Combining N-representability conditions on a budget: 8 electrons in 6 orbitals of serine with its C5–O6 bond stretched to 1.90 Å

Serine (C₃H₇NO₃, SMILES OCC(N)C(=O)O, with its heavy atoms numbered from the left), with its C5–O6 bond stretched from 1.20 to 1.90 Å. We keep 8 electrons in 6 localized RHF/6-31G orbitals, and freeze the other 48. Filled in the mean field: 1 = s(O6), 2 = σ(C5–O6), 3 = p(O6), 4 = p′(O6). Empty: 5 = p(C5), 6 = σ*(C5–O6).

H = Σ h_pq E_pq + ½ Σ (pq|rs)(E_pq E_rs − δ_qr E_ps), where E_pq = a_p†a_q + b_p†b_q, and a and b annihilate up and down electrons. Our bounds are for this finite model, defined by these rounded integrals, with h_pq = h_qp, (pq|rs) = (qp|rs) = (rs|pq) and all others zero. Repulsion integrals under 2 were replaced by their mean field. All energies are in millihartree.
h11 = −5366, h22 = −3637, h33 = −4667, h44 = −4630, h55 = −2371, h66 = −4302, h12 = −237, h16 = 122, h26 = 792, h35 = −5, h45 = 366
(11|11) = 798, (11|22) = 418, (11|33) = 746, (11|44) = 737, (11|55) = 264, (11|66) = 672, (22|22) = 612, (22|33) = 412, (22|44) = 413, (22|55) = 489, (22|66) = 508, (33|33) = 760, (33|44) = 677, (33|55) = 266, (33|66) = 627, (44|44) = 742, (44|55) = 275, (44|66) = 621, (55|55) = 574, (55|66) = 360, (66|66) = 670
(12|12) = 31, (13|13) = 150, (14|14) = 147, (15|15) = 6, (16|16) = 119, (23|23) = 12, (24|24) = 15, (25|25) = 56, (26|26) = 144, (34|34) = 37, (36|36) = 32, (45|45) = 22, (46|46) = 31, (56|56) = 18
(11|12) = 2, (11|16) = 21, (11|26) = −177, (11|35) = 2, (11|45) = −87, (22|12) = 23, (22|16) = −65, (22|26) = 78, (22|45) = 12, (33|12) = 17, (33|16) = −11, (33|26) = −154, (33|35) = 2, (33|45) = −75, (44|12) = 17, (44|16) = −12, (44|26) = −149, (44|45) = −85, (55|12) = 2, (55|16) = −41, (55|26) = 119, (55|45) = 42, (66|12) = 21, (66|16) = −34, (66|26) = −103, (66|45) = −51
(12|16) = −58, (12|26) = −10, (13|23) = 13, (13|36) = −12, (14|15) = −27, (14|24) = 13, (14|25) = 9, (14|46) = −11, (14|56) = 4, (15|24) = −3, (15|25) = −6, (15|56) = −3, (16|26) = −10, (16|45) = −7, (23|36) = −17, (24|25) = 14, (24|46) = −16, (24|56) = 10, (25|46) = 4, (25|56) = 30, (26|45) = 45, (34|35) = −6, (46|56) = −4

What is the best lower bound on the energy E of the lowest singlet that we can find, if the conditions that we add to P, Q and G may cost 1200 in all? The variational 2-RDM (two-electron reduced density matrix) lower bound, or bootstrap, is a semidefinite program. Its unknowns are the one- and two-body moments (expectation values), and it minimizes ⟨H⟩ under conditions that the true state meets. The moments that it finds, the minimizer, need not be those of any state. They can be taken real, and averaged over spin rotations and the changes of orbitals' signs that leave H unchanged. We start with the sum rules ⟨N⟩ = 8, ⟨E_pq N⟩ = 8⟨E_pq⟩ and ⟨S²⟩ = 0, and with ⟨O†O⟩ ≥ 0 for every O that removes two electrons (the P condition), adds two (Q) or moves one (G).

For orbital 1, say, α1 = a1†a1, β1 = b1†b1, α1′ = 1 − α1, n1 = E11, m1 = 2 − n1, S1 is its spin, and z1, s1 and d1 project on zero, single and double occupation. A configuration lists the number of electrons in each orbital. The upper bound comes from a trial state, here the lowest singlet eigenvector, at −20922.179. Its main configurations, with their weights rounded down, are 222200 77.5%, 222110 9.6%, 212111 8.5%, 202202 1.3%, 212201 1.1%, 202220 0.27%. Numbers are computed in floating point unless they are called proved. Proved bounds are rounded outwards. Unproved energies and gains can be off by 1 in their last digit, as we round them so that they add up. Working uses the printed numbers, an expectation value given without working uses the unrounded moments, and a 0 may be a small number rounded.

P, Q and G give −20932.088, which leaves a gap of 9.909. We show a few of the moments, rounded, in units of 10⁻⁴. We mostly pick ones that differ a lot from the trial state's, or that a test below depends on.
moment | meaning | trial state | minimizer
z2 | σ(C5–O6) empty | 175 | 281
m2n6 | holes in σ(C5–O6) times electrons in σ*(C5–O6) | 1590 | 2093
n5n6 | electrons in p(C5) times electrons in σ*(C5–O6) | 934 | 1486
S2·S6 | spin correlation of σ(C5–O6) and σ*(C5–O6) | −635 | −718
E62 | an electron from σ(C5–O6) to σ*(C5–O6) | −2224 | −2135
E62² | a pair from σ(C5–O6) to σ*(C5–O6) | −2257 | −2825
E65² | a pair from p(C5) to σ*(C5–O6) | 175 | 240
Against the trial state, the minimizer changes the terms of H that move no electrons by +7.45. Among the others, it saves most on moving a pair from σ(C5–O6) to σ*(C5–O6) (−8.17), then an electron from σ(C5–O6) to σ*(C5–O6) (−6.36), then two electrons from σ(C5–O6) and p′(O6) to p(C5) and σ*(C5–O6) (−4.37).
With K = n5 + n6 electrons excited, ⟨K(K − 1)⟩/⟨K⟩ would be 1 for double excitations alone. It is 0.71 in the trial state and 0.99 in the minimizer, whose excitations come in larger bunches.

Erdahl's T1 condition is ⟨O†O + OO†⟩ ≥ 0 for any sum O of products of three annihilators. The three-body terms cancel. T2 is like T1, but for products of a creator followed by two annihilators. The negative eigenvalues of the whole T1 matrix, over spin orbitals, add up to −1380 in those units, with most weight on products of the orbitals 256 (14%), 245 (13%), 255 (10%) and 266 (9%). Those of T2 add up to −9107, led by 6†25 (6%), 4†25 (5%), 6†45 (5%) and 2†26 (5%).

To find the numbered tests, we scan thousands of simple inequalities at the minimizer, and pick a few that it breaks, favouring short ones with a large estimated gain.

(1) An orbital that is empty or doubly occupied acts as a spin ½ (Anderson's pseudospin), which adding a pair flips. W = ¼[(n5 − 1)(n6 − 1) + (E56² + E65²)] is a product of the pseudospins of p(C5) and σ*(C5–O6). It is ¼ or −¾ if neither is singly occupied, and otherwise 0. So W ≤ ¼(1 − s5).
⟨¼(1 − s5) − W⟩ = ⟨¼ n6 + ½ d5 − ¼ n5n6 − ½ E65²⟩ = ¼(1666) + ½(88) − ¼(1486) − ½(240) = −31, which is impossible. The trial state gives 71.

(2) W = S2·S6 − S2·S5 vanishes unless σ(C5–O6) has an unpaired electron. If only orbital 6 has one too, W ≥ −¾, and if only 5 has, W ≥ −¼. If both have, W is 0 in the quartet and ±½√3 in the doublets. So, rounding down, W ≥ −⅞ s2.
⟨⅞ s2 + S2·S6 − S2·S5⟩ = ⅞(980) + (−718) − 261 = −121.5, which is impossible. The trial state gives 43.

(3) W = 2 S2·S6 + S2·S4 vanishes unless σ(C5–O6) has an unpaired electron. If only orbital 6 has one too, W ≥ −3/2, and if only 4 has, W ≥ −¾. If both have, W is ¾ in the quartet and −¾ ± ½√3 in the doublets. So, rounding down, W ≥ −(13/8) s2.
⟨(13/8) s2 + 2 S2·S6 + S2·S4⟩ = (13/8)(980) + 2(−718) + (−287) = −130.5, which is impossible. The trial state gives 54. Mixing in 130.5/184.5 ≈ 71% of the trial state would repair it, so alone it can close at most that much of the gap.

(4) This tests the amplitude for moving an electron from σ(C5–O6) to σ*(C5–O6) with the T2 operators u = b2†a2a6, v = b5†a2a5 and w = b5†a5a6, writing (u,v) for ⟨u†v + vu†⟩.
(u,u) = ⟨α2β2′α6 + α2′β2α6′⟩ = ⟨α2′ − α2′β2′ − α2′α6 + β2′α6⟩ = 771 − 281 − 762 + 284 = 12
(v,v) = ⟨α2α5β5′ + α2′α5′β5⟩ = ⟨α5 − α2′α5 + α2′β5 − α5β5⟩ = 1066 − 279 + 452 − 88 = 1151
(w,w) = ⟨α5β5′α6 + α5′β5α6′⟩ = ⟨β5 − α5β5 + α5α6 − β5α6⟩ = 1066 − 88 + 279 − 464 = 793
(u,v) = ⟨−a6†b5†b2a5⟩ = 146
(u,w) = ⟨−a2†b5†b2a5⟩ = 174
(v,w) = ⟨−a6†a2α5 + a6†a2β5⟩ = −(−222) + (−369) = −147
For O = 5u − v − w, (O,O) = 25(12) + 1151 + 793 − 10(146) − 10(174) + 2(−147) = −1250, which is impossible. The trial state gives 649.

T2′ extends T2 by letting each of its two squares add its own single annihilators, on any of the same orbitals, to O. Three sets in braces give the orbitals for each of O's three factors. We can ask that a few orbitals have a positive reduced density matrix, with only the electron numbers and spins that the other orbitals can complete. Its higher moments are new unknowns, shared with any other condition on those orbitals.
A condition's cost is its number of Lagrange multipliers: one for an equation or inequality, and r(r + 1)/2 for each spin block with r rows, which makes 2034 for P, Q and G. Its least eigenvalue is that of its matrix at the current minimizer, in the moments' units, with a row for each distinct product of operators. Its gain is the rise in the bound when we add it and solve again. A density matrix has a row for each allowed state. Higher moments are chosen to make the least eigenvalue as large as possible, even where kept conditions share them.
These are the candidates, each tried on its own. Some come from the tests. The others are of types drawn at random, with any orbitals picked from many choices for a large estimated gain, at this minimizer or at the one with another candidate added.
condition | cost | least eigenvalue | gain
(a) (3) alone | 1 | – | 0.592
(b) (4) with any coefficients | 6 | −51 | 0.724
(c) T1 on {1,6}{4,5}{1,2,6} | 157 | −96 | 1.655
(d) density matrices of {2,4,5}, {2,4,6} and {2,5,6} | 273 | −17 | 5.709
(e) density matrices of {2,4,6}, {2,5,6} and {4,5,6} | 273 | −17 | 5.251
(f) T2 on {1,2,6}†{1,6}{4,5} | 378 | −78 | 0.282
(g) T2′ on {2,4,6}†{2}{4,5,6} | 396 | −173 | 2.962
(h) density matrix of {2,4,5,6} | 507 | −12 | 8.261

Do the gains add? We try some pairs.
conditions | cost | sum of their gains | gain together
(a) and (e) | 274 | 5.843 | 5.251
(a) and (h) | 508 | 8.853 | 8.261
(b) and (e) | 279 | 5.975 | 5.251
(b) and (f) | 384 | 1.006 | 1.005
(b) and (g) | 402 | 3.686 | 2.962
(c) and (e) | 430 | 6.906 | 5.304
(c) and (f) | 535 | 1.937 | 1.760
(c) and (g) | 553 | 4.617 | 3.274
(c) and (h) | 664 | 9.916 | 8.337
(e) and (f) | 651 | 5.533 | 5.419
(e) and (g) | 669 | 8.213 | 5.283
(g) and (h) | 903 | 11.223 | 8.261
Of these pairs, (g) and (h) overlap most, by 2.962. No pair gains much more than its parts.

These are all the combinations that fit the budget and leave no room for another candidate.
conditions | cost | sum of their gains | gain together
(a), (b), (c), (d), (e) and (f) | 1088 | 14.213 | 5.902
(a), (b), (c), (d), (e) and (g) | 1106 | 16.893 | 5.855
(a), (b), (c), (d) and (h) | 944 | 16.941 | 8.337
(a), (b), (c), (e) and (h) | 944 | 16.483 | 8.337
(a), (b), (c), (f) and (g) | 938 | 6.215 | 3.432
(a), (b), (c), (f) and (h) | 1049 | 11.514 | 8.432
(a), (b), (c), (g) and (h) | 1067 | 14.194 | 8.337
(a), (b), (d), (e) and (h) | 1060 | 20.537 | 8.261
(a), (b), (d), (f) and (g) | 1054 | 10.269 | 5.908
(a), (b), (d), (f) and (h) | 1165 | 15.568 | 8.384
(a), (b), (d), (g) and (h) | 1183 | 18.248 | 8.261
(a), (b), (e), (f) and (g) | 1054 | 9.811 | 5.420
(a), (b), (e), (f) and (h) | 1165 | 15.110 | 8.384
(a), (b), (e), (g) and (h) | 1183 | 17.790 | 8.261
We keep (a), (b), (c), (f) and (h). Adding up the separate gains would have chosen (a), (b), (d), (e) and (h), and lost 0.171.

The gap is now 1.477. What is still wrong with the minimizer?
moment | meaning | trial state | minimizer
m3 | holes in p(O6) | 41 | 74
n6 | electrons in σ*(C5–O6) | 1442 | 1535
S4·S5 | spin correlation of p′(O6) and p(C5) | −1297 | −1345
E21 | an electron from s(O6) to σ(C5–O6) | 232 | 281
E62 | an electron from σ(C5–O6) to σ*(C5–O6) | −2224 | −2261
Against the trial state, the minimizer changes the terms of H that move no electrons by +5.40. Among the others, it saves most on moving an electron from σ(C5–O6) to σ*(C5–O6) (−2.76), then an electron from s(O6) to σ(C5–O6) (−1.36).

The negative eigenvalues of T1 add up to −32, led by 445 (19%), 256 (16%), 225 (15%) and 466 (11%). Those of T2 add up to −349, led by 6†25 (6%), 2†46 (6%), 4†26 (5%) and 2†26 (4%).

Leaving out each addition in turn would lose 0.000, 0.000, 0.048, 0.095 and 6.672. So (4) with any coefficients, for one, could now be dropped. For comparison, P, Q and G would leave 5.202 with all of T1 at a cost of 2695, or 1.626 with all of T2′ at a cost of 30201.

For the conditions that we kept, the Lagrange multipliers write H as a constant plus terms with nonnegative expectation values (a sum-of-squares certificate, too long to print). Rounding them and the trial state, checking in exact arithmetic and rounding the result outwards proves −20923.657 ≤ E ≤ −20922.179.
Evaluating the certificate in the trial state shows where the remaining gap is, rounded so as to add up: 0.059 in P, 0.211 in Q, 0.312 in G, 0.025 in T1 on {1,6}{4,5}{1,2,6}, 0.066 in T2 on {1,2,6}†{1,6}{4,5} and 0.804 in the density matrix of {2,4,5,6}. The other conditions have under 0.001 each.